Borromean windows of AAAAB and its parts, in soft-core wells

Particles move in the three-dimensional continuum at zero total momentum, with H = Σkᵢpᵢ² + gΣxᵢⱼ v(rᵢⱼ), p = −i∇ and v(r) = exp(−(r/0.5)²) − exp(−r²). Here k = ħ²/2m is 1 for A and 1 for B, and x is 0.5 for AA and 1 for AB. Like particles are bosons. For AAA, AAB, AAAA, AAAB and AAAAB, numbered as written, bound the critical g above which H has negative spectrum. Which can be bound while none of their parts is?

Bounds are rounded outwards (lower ones down, upper ones up), which can only narrow a proved window. The table's ratios come from the printed bounds, and are also rounded outwards.

Counting nodes at zero energy shows that p² + gv first binds at g₀ ∈ [3.3324, 3.3325]. So a pair binds at g₀(kᵢ + kⱼ)/x, which is in [13.329, 13.330] for AA and [6.664, 6.665] for AB.
If the kinetic energy T is at least Σaᵢⱼpᵢⱼ², with each pᵢⱼ conjugate to rᵢⱼ, then H ≥ 0 for g ≤ g₀ min(a/x). The naive shares (kᵢ + kⱼ)/(number of bodies − 1) drop each pair's overall motion, and Hall and Post's (kᵢ + kⱼ)(mᵢ + mⱼ)/Σm do not. Better still, take a simplex with squared edges Dᵢⱼ, put (Dⱼₗ − Dᵢₗ)/2Dᵢⱼ of each spectator's pₗ into pᵢⱼ, match T whenever pᵢ = −pⱼ and the rest vanish, and tune D until a is nearly proportional to x. Shares and their equations are exact rationals, used unrounded, and decimals of a/x are rounded down. In the other direction, a trial state has negative energy above g = ⟨T⟩/⟨−Σxv⟩.

AAA. For AA, the naive a/x = 2 gives 6.664, and Hall and Post's 8/3 gives 8.886. A Gaussian with ⟨r²⟩ ≈ 3.67 has ⟨T⟩ ≤ 2.450 and ⟨Σxv⟩ ≤ −0.1918, so its energy is negative from g = 12.774.

AAB. For AA and AB, the naive a/x = (2, 1) gives 3.332, and Hall and Post's (8/3, 4/3) gives 4.443. Edges D₁₂ = 26 and D₁₃ = 21 give p₁₂ = (p₁ − p₂)/2 and p₁₃ = (p₁ − p₃)/2 − (5/42)p₂. Matching needs
a₁₂ + (338/441) a₁₃ = 2
(1/4) a₁₂ + (505/441) a₁₃ = 2
so T = (668/841) p₁₂² + (1323/841) (p₁₃² + p₂₃²). Now a/x ≥ (1.588, 1.573), and nothing binds up to 5.241. A Gaussian with ⟨r²⟩ ≈ (4.35, 3.56) has ⟨T⟩ ≤ 2.401 and ⟨Σxv⟩ ≤ −0.3179, so its energy is negative from g = 7.553.

AAAA. For AA, the naive a/x = 4/3 gives 4.443, and Hall and Post's 2 gives 6.664. A Gaussian with ⟨r²⟩ ≈ 3.67 has ⟨T⟩ ≤ 3.674 and ⟨Σxv⟩ ≤ −0.3836, so its energy is negative from g = 9.578.

AAAB. For AA and AB, the naive a/x = (4/3, 2/3) gives 2.221, and Hall and Post's (2, 1) gives 3.332. Edges D₁₂ = 5 and D₁₄ = 4 give p₁₂ = (p₁ − p₂)/2 and p₁₄ = (p₁ − p₄)/2 − (1/8)(p₂ + p₃). Matching needs
(3/2) a₁₂ + (25/32) a₁₄ = 2
(1/2) a₁₂ + (41/32) a₁₄ = 2
so T = (32/49) (p₁₂² + p₁₃² + p₂₃²) + (64/49) (p₁₄² + p₂₄² + p₃₄²). Now a/x ≥ (64/49, 64/49), and nothing binds up to 4.352. A Gaussian with ⟨r²⟩ ≈ (4.27, 3.47) has ⟨T⟩ ≤ 3.575 and ⟨Σxv⟩ ≤ −0.5705, so its energy is negative from g = 6.267.

AAAAB. For AA and AB, the naive a/x = (1, 1/2) gives 1.666, and Hall and Post's (8/5, 4/5) gives 2.665. Edges D₁₂ = 44 and D₁₅ = 35 give p₁₂ = (p₁ − p₂)/2 and p₁₅ = (p₁ − p₅)/2 − (9/70)(p₂ + p₃ + p₄). Matching needs
2 a₁₂ + 0.7902 a₁₅ ≈ 2
(3/4) a₁₂ + 1.4139 a₁₅ ≈ 2
so T ≈ 0.5581 (p₁₂² + p₁₃² + p₁₄² + p₂₃² + p₂₄² + p₃₄²) + 1.119 (p₁₅² + p₂₅² + p₃₅² + p₄₅²). Now a/x ≥ (1.116, 1.118), and nothing binds up to 3.718. A Gaussian with ⟨r²⟩ ≈ (4.20, 3.40) has ⟨T⟩ ≤ 4.752 and ⟨Σxv⟩ ≤ −0.8861, so its energy is negative from g = 5.363.

Sums of correlated Gaussians (their number and time in brackets) give upper bounds. The last column is the critical g relative to the g at which one of the cluster's pairs first binds, so it is at most 1.
cluster | critical g ≥ | ≤, small basis | ≤, large basis | ratio
AAA | 8.886 | 10.580 (8, 0.2 s) | 10.566 (32, 2.6 s) | [0.666, 0.793]
AAB | 5.241 | 6.162 (8, 0.1 s) | 6.125 (32, 1 s) | [0.786, 0.920]
AAAA | 6.664 | 8.406 (6, 0.7 s) | 8.387 (28, 16 s) | [0.499, 0.630]
AAAB | 4.352 | 5.445 (6, 0.3 s) | 5.401 (28, 4.8 s) | [0.652, 0.811]
AAAAB | 3.718 | 4.788 (6, 1.4 s) | 4.769 (28, 34 s) | [0.557, 0.716]
AAA is bound with no bound part for 10.566 < g ≤ 13.329. AAB is bound with no bound part for 6.125 < g ≤ 6.664. AAAA is bound with no bound part for 8.387 < g ≤ 8.886. AAAB has negative spectrum before any pair does, but AAB is only excluded up to 5.241, so which of them binds first is undecided. AAAAB has negative spectrum before any pair does, but AAAB is only excluded up to 4.352, so which of them binds first is undecided.